Density inequalities against level counting for Am¹³⁺

In atomic units and in the continuum, 82 electrons around a fixed charge 95 have H = Σ (pᵢ²/2 − 95/rᵢ) + Σ 1/rᵢⱼ, with 3321 pairs. Bound the lowest energy E.

Final and intermediate bounds are rounded outwards (lower ones down, upper ones up) unless marked ≈, with the constant K rounded down. Gaps come from the printed bounds.

1. No repulsion. The kinetic energy at density ρ is at least K∫ρ^(5/3) (Lieb–Thirring), with K = 2.23 (Frank, Hundertmark, Jex and Nam), and Kρ^(5/3) − Wρ ≥ −cW₊^(5/2) with c = 0.4(0.6/K)^(3/2). Here c ≤ 0.0559. Write 95/r = W + 95/0.4, so that W > 0 only for r < 0.4 and ∫W₊^(5/2) = (5π²/4)·95^(5/2)·√0.4 ≤ 686400. Then E ≥ −0.0559·686400 − 82·95/0.4 ≥ −57850.

2. Screening. By Lieb and Oxford, Σ 1/rᵢⱼ averages at least the Hartree energy D less 1.68∫ρ^(4/3). Since 1.68ρ^(4/3) ≤ 0.05ρ^(5/3) + 0.84²ρ/0.05, that costs 0.84²·82/0.05 ≤ 1158 and leaves K = 2.18, with c ≤ 0.0578. By convexity D ≥ ∫ρu/r − ½∫u′²dr for any u(r) with u(0) = 0.
Take u = 95 − 13x − 95(1 − x)² for x = r/0.4 below 1, and u = 82 beyond. Then (95 − u)/r = W + 13/0.4, with W = 95(1 − x)²/r inside and W ≤ 0 outside.
½∫u′²dr = (95²·4/3 − 2·13·95 + 13²)/0.8 ≤ 12170 and ∫W₊^(5/2) = 4π·(512/693)·95^(5/2)·√0.4 ≤ 516600, so
E ≥ −0.0578·516600 − 12170 − 82·13/0.4 − 1158 ≥ −45860.
Take u = 95 − 13x − 95(1 − x)⁴ for x = r/0.7 below 1, and u = 82 beyond. Then (95 − u)/r = W + 13/0.7, with W = 95(1 − x)⁴/r inside and W ≤ 0 outside.
½∫u′²dr = (95²·16/7 − 2·13·95 + 13²)/1.4 ≤ 13100 and ∫W₊^(5/2) = 4π·(524288/969969)·95^(5/2)·√0.7 ≤ 499900, so
E ≥ −0.0578·499900 − 13100 − 82·13/0.7 − 1158 ≥ −44680.

3. Counting levels instead. Without repulsion the electrons fill the shells −9025/(2n²) as 2, 8, 18, 32, 22, and E ≥ −(9025/2)·(2 + 8/4 + 18/9 + 32/16 + 22/25) ≥ −40080.

4. A trial state. For this bound, take the filling 1s² 2p⁶ 2s² 3d¹⁰ 3s² 3p⁶ 4f¹⁴ 4s² 4p⁶ 4d¹⁰ 5g¹⁸ 5s² 5p², which needn't be the atom's own. Average over determinants and drop exchange. By Newton's theorem each pair repels by at most ⟨1/r⟩ of its later member, so each subshell sees a point charge Z* and can be hydrogenic. Within a nodeless one there is a further factor 1 − C(4n, 2n)/16ⁿ, at most 5/8 for 1s, 0.73 for 2p, 0.78 for 3d, 0.81 for 4f and 0.83 for 5g. Some combination of hydrogenic 2p, 3p, 4p and 5p is orthogonal to the 2p, 3p and 4p already chosen, and serves as 5p with energy at most −Z*²/50; likewise for 2s, 3s, 3p, 4s, 4p, 4d and 5s.
1s²: Z* = 95 − 5/16 = 94.6875, energy −2·94.6875²/2 ≤ −8965
2p⁶: Z* = 95 − 2 − 2.5·0.73 = 91.175, energy −6·91.175²/8 ≤ −6234
2s²: Z* = 95 − 8 − 0.5 = 86.5, energy −2·86.5²/8 ≤ −1870
3d¹⁰: Z* = 95 − 10 − 4.5·0.78 = 81.49, energy −10·81.49²/18 ≤ −3689
3s²: Z* = 95 − 20 − 0.5 = 74.5, energy −2·74.5²/18 ≤ −616
3p⁶: Z* = 95 − 22 − 2.5 = 70.5, energy −6·70.5²/18 ≤ −1656
4f¹⁴: Z* = 95 − 28 − 6.5·0.81 = 61.735, energy −14·61.735²/32 ≤ −1667
4s²: Z* = 95 − 42 − 0.5 = 52.5, energy −2·52.5²/32 ≤ −172
4p⁶: Z* = 95 − 44 − 2.5 = 48.5, energy −6·48.5²/32 ≤ −441
4d¹⁰: Z* = 95 − 50 − 4.5 = 40.5, energy −10·40.5²/32 ≤ −512
5g¹⁸: Z* = 95 − 60 − 8.5·0.83 = 27.945, energy −18·27.945²/50 ≤ −281
5s²: Z* = 95 − 78 − 0.5 = 16.5, energy −2·16.5²/50 ≤ −10
5p²: Z* = 95 − 80 − 0.5 = 14.5, energy −2·14.5²/50 ≤ −8.4
The sum is −26121.4, and rounding up, E ≤ −26120.

Result: −40080 ≤ E ≤ −26120. Relative to the trial state's total binding, 26120, the gaps are 121% (Lieb–Thirring), 75.6% (quadratic screening), 71.1% (quartic screening) and 53.4% (bare shells). A numerical mean field gives −27650 (uncertified), 12430 above the lower bound and 1530 below the upper. Steps 1 and 3 bound the same operator, and step 1 is 17770 lower. With its radius retuned it scales as 1/K, so the semiclassical K = 2.871 would give −57850·2.23/2.871 ≈ −44900. Screening wins back 13170, which is less than that loss of 17770.